An electron in a nanocrystal of cubic symmetry with 30 facets

In nm, the crystal is cut out by x ≤ 4 and 3x + y + z ≤ 15, with their images under every permutation and sign change of x, y and z. Bound the lowest eigenvalue λ of the continuum −∇² with hard walls, and the confinement energy 38.1λ/m meV for an effective mass of m = 0.04 electron masses.

Bounds are rounded outwards (lower ones down, upper ones up). Gaps, percentages and energies in meV come from the printed bounds.

facet | copies | corners | area | distance from (0, 0, 0) | copies×area/distance
x = 4 | 6 | (4, 0, −3), (4, 3, 0), (4, 0, 3), (4, −3, 0) | 18 | 4 | 27
3x + y + z = 15 | 24 | (4, 3, 0), (15/4, 15/4, 0), (3, 3, 3), (15/4, 0, 15/4), (4, 0, 3) | 9√11/4 | 15√11/11 | 198/5

The volume is 144 + 270 = 414, and a ball of that volume has a lower level (Faber–Krahn), so λ ≥ 0.4616. A trial state that is constant on scaled copies of the surface gives λ ≤ π²Σ(area/distance)/(3×volume) ≈ π²×66.600/(3×414.00), at most 0.5293.

The section at height z or −z has the area S = 63 − 2z − z² for 0 ≤ z ≤ 3, −150 + 140z − 74z²/3 for 3 ≤ z ≤ 15/4 and 450 − 180z + 18z² for 15/4 ≤ z ≤ 4. By Faber–Krahn in the plane it costs at least V = (2.4048255…)²π/S, so the lowest level of −f″ + Vf is a lower bound. With each slab's least V, integrate −f″ + Vf = 0.462f downwards from f(4) = 0:

down to z | largest S | V ≥ | −f′/f
3.75 | 28.13 | 0.645 | 4.02
3.5 | 37.83 | 0.480 | 2.01
3.25 | 44.46 | 0.408 | 1.33
3 | 48.00 | 0.378 | 0.980
2.75 | 49.94 | 0.363 | 0.767
2.5 | 51.75 | 0.351 | 0.620
2.25 | 53.44 | 0.339 | 0.510
2 | 55.00 | 0.330 | 0.423
1.75 | 56.44 | 0.321 | 0.350
1.5 | 57.75 | 0.314 | 0.288
1.25 | 58.94 | 0.308 | 0.232
1 | 60.00 | 0.302 | 0.182
0.75 | 60.94 | 0.298 | 0.134
0.5 | 61.75 | 0.294 | 0.089
0.25 | 62.44 | 0.290 | 0.045
0 | 63.00 | 0.288 | 0.0015

With no node and f still growing at the middle, λ ≥ 0.462. Among states even under x → −x, y → −y and z → −z, Liu's Crouzeix–Raviart bound (10719 faces) puts the first two levels above 0.461 and 1.47. Given the second, Lehmann–Goerisch turns each Ritz upper bound into a lower one, here with polynomials on 78 tetrahedra:

degree | functions | lower | upper | gap/upper | time
2 | 118 | 0.4814 | 0.4911 | 2.0% | 20 ms
3 | 381 | 0.48445 | 0.48484 | 0.080% | 50 ms
4 | 884 | 0.48457 | 0.48468 | 0.023% | 0.1 s
6 | 2922 | 0.484610 | 0.484629 | 0.0039% | 0.6 s

With 0.484610 ≤ λ ≤ 0.484629, the energy is 461.591 to 461.610 meV, of which Faber–Krahn proves 95% and the slices 95%. The lowest level that is odd under x → −x lies in [0.98153, 0.98192], by the same method, so it is 473.29 to 473.69 meV higher.